Slowest relaxation of a stirred mixture of 4 species

N particles react by
2A ⇌ A + B, k = 2 forward, 2 back
A + B ⇌ 2B, k = 3 forward, 3 back
A + C ⇌ B + D, k = 1 forward, 1 back
A + D ⇌ B + C, k = 2 forward, 2 back
B + C ⇌ B + D, k = 2 forward, 2 back
2C ⇌ 2D, k = 3 forward, 3 back
at rates k·nn′/N, or k·n(n − 1)/N for like reactants. Bound the master equation's least nonzero decay rate Δ, over all compositions, as N → ∞.

All bounds are rounded outwards (lower ones down, upper ones up). The percentage width comes from the printed bounds.

Write dp/dt = −Hp/N. Detailed balance holds at A:B:C:D = 3:3:1:1, so H is similar to a sum of positive terms hᵢⱼ, one for each pair of particles. It conserves n(C) + n(D). Two particles: H = [[4,−2,0], [−4,5,−6], [0,−3,6]] on AA,AB,BB; H = [[1,0,0,−1], [0,2,−2,0], [0,−2,4,−2], [−1,0,−2,3]] on AC,AD,BC,BD; H = [[6,−6], [−6,6]] on CC,DD; and H = 0 on any other pair. So a pair term has norm 12.

Upper bounds. The fractions obey a′ = −2a² − ab − ac − 2ad + 3b² + 2bc + bd, b′ = 2a² + ab + ac + 2ad − 3b² − 2bc − bd, c′ = −ac + 2ad − 4bc + 3bd − 6c² + 6d², d′ = ac − 2ad + 4bc − 3bd + 6c² − 6d². Near an equilibrium, linear observables are eigenfunctions up to an error of order 1/√N, so each nonzero eigenvalue x of the linearized dynamics is at least Δ. Among the species present, its matrix is minus the Jacobian. For absent species it is instead minus the rate matrix of one such particle in that background, which counts as lost when a reaction leaves two of them. A search for equilibria with low x gave these examples. By composition A:B:C:D,
1:1:0:0 has [[5,−5,0,0], [−5,5,0,0], [0,0,5,−5], [0,0,−5,5]]/2, x²(x − 5)² = 0, so Δ ≤ 5.
0:0:1:1 has [[3,−3,0,0], [−3,3,0,0], [0,0,12,−12], [0,0,−12,12]]/2, x²(x − 3)(x − 12) = 0, so Δ ≤ 3.
1:1:2:2 has [[11,−11,−1,1], [−11,11,1,−1], [−2,2,29,−29], [2,−2,−29,29]]/6, x²(9x² − 120x + 317) = 0, so Δ ≤ (20 − √83)/3 ≤ 3.630.
3:3:1:1 has [[18,−18,−3,3], [−18,18,3,−3], [−1,1,27,−27], [1,−1,−27,27]]/8, x²(16x² − 180x + 483) = 0, so Δ ≤ (45 − √93)/8 ≤ 4.420.
3:3:2:2 has [[21,−21,−3,3], [−21,21,3,−3], [−2,2,39,−39], [2,−2,−39,39]]/10, x²(25x² − 300x + 813) = 0, so Δ ≤ (30 − √87)/5 ≤ 4.135.

Lower bounds. H² sums products of pair terms that coincide (≥ 0), share one particle (T) or are disjoint (R ≥ 0). If T + tR ≥ κH for n particles and some fixed t, averaging over the n-subsets of N particles gives T + tR(n − 3)/(N − 3) ≥ κH(N − 2)/(n − 2). For large N the left side is at most H², so Δ ≥ κ/(n − 2). For n = 3, κ is the least generalized eigenvalue away from the zero mode. On the classes of connected states on which H acts, leaving out repeated spectra:
AAA,AAB,ABB,BBB: H = [[12,−4,0,0], [−12,14,−10,0], [0,−10,16,−18], [0,0,−6,18]], T = [[120,−68,28,0], [−204,218,−198,144], [84,−198,308,−414], [0,48,−138,270]], 5κ³ − 186κ² + 1985κ − 5760 = 0, κ = 4.736
AAC,AAD,ABC,ABD,BBC,BBD: H = [[6,0,−2,−1,0,0], [0,8,−2,−2,0,0], [−4,−4,10,−2,−6,−2], [−2,−4,−2,10,−4,−6], [0,0,−3,−2,14,−4], [0,0,−1,−3,−4,12]], T = [[18,12,−14,−8,4,10], [12,40,−20,−18,20,4], [−28,−40,63,4,−66,0], [−16,−36,4,67,−36,−54], [4,20,−33,−18,136,−58], [10,4,0,−27,−58,98]], 655κ⁵ − 19190κ⁴ + 207321κ³ − 1020182κ² + 2263179κ − 1777880 = 0, κ = 1.749
ACC,ACD,ADD,BCC,BCD,BDD: H = [[8,0,−6,0,−1,0], [0,3,0,−4,0,−2], [−6,0,10,0,−2,0], [0,−2,0,14,−2,−6], [−2,0,−4,−4,7,−4], [0,−1,0,−6,−2,12]], T = [[26,0,−32,0,1,4], [0,9,0,−32,6,2], [−32,0,56,8,−16,0], [0,−16,8,128,−16,−72], [2,6,−32,−32,37,−24], [4,1,0,−72,−12,90]], 77κ⁵ − 1810κ⁴ + 15016κ³ − 52937κ² + 72996κ − 26856 = 0, κ = 0.5644
CCC,CDD: H = [[18,−6], [−18,6]], T = [[216,−72], [−216,72]], κ = 12
So Δ ≥ 0.564.
For n = 4, t = 1, κ is the least generalized eigenvalue away from the zero mode. On the classes of connected states on which H acts:
AAAA,AAAB,AABB,ABBB,BBBB: H = [[24,−6,0,0,0], [−24,27,−14,0,0], [0,−21,30,−24,0], [0,0,−16,33,−36], [0,0,0,−9,36]], T + R = [[576,−252,72,0,0], [−1008,942,−660,300,0], [432,−990,1296,−1260,792], [0,300,−840,1482,−2088], [0,0,132,−522,1296]], κ = 9.598
the 8 states connected to AAAC: κ = 6.587
the 9 states connected to AACC: κ = 4.950
the 8 states connected to ACCC: κ = 1.717
CCCC,CCDD,DDDD: H = [[36,−6,0], [−36,12,−36], [0,−6,36]], T + R = [[1080,−216,216], [−1296,432,−1296], [216,−216,1080]], (κ − 24)(κ − 36) = 0, κ = 24
CCCD,CDDD: H = [[18,−18], [−18,18]], T + R = [[432,−432], [−432,432]], κ = 24
So Δ ≥ 0.858.

Lower bounds on Δ as n grows. Knabe's version uses only the n-particle gap ε and the pair term's norm, and the other columns are κ/(n − 2):
n | largest matrix | gap ε of H ≥ | Knabe (ε − 12)/(n − 2) | t = 0 | t = 1 | t = 100 | seconds
3 | 6 | 1.972 | none | 0.564 | 0.564 | 0.564 | 0.05
4 | 9 | 2.978 | none | 0.837 | 0.858 | 0.988 | 0.06
5 | 12 | 3.98 | none | 0.896 | 0.914 | 0.994 | 0.07
7 | 20 | 5.981 | none | 0.940 | 0.952 | 0.997 | 0.1
10 | 36 | 8.982 | none | 0.963 | 0.971 | 0.998 | 0.1
15 | 72 | 13.98 | 0.152 | 0.977 | 0.982 | 0.999 | 0.3
25 | 182 | 23.98 | 0.520 | 0.987 | 0.990 | 0.999 | 2

So 0.999 ≤ Δ ≤ 3, a width of 67% of the upper bound. A worst state (uncertified) at n = 25, t = 100 has mean composition 4:<1:48:48%, against 0:0:50:50% for the best equilibrium above.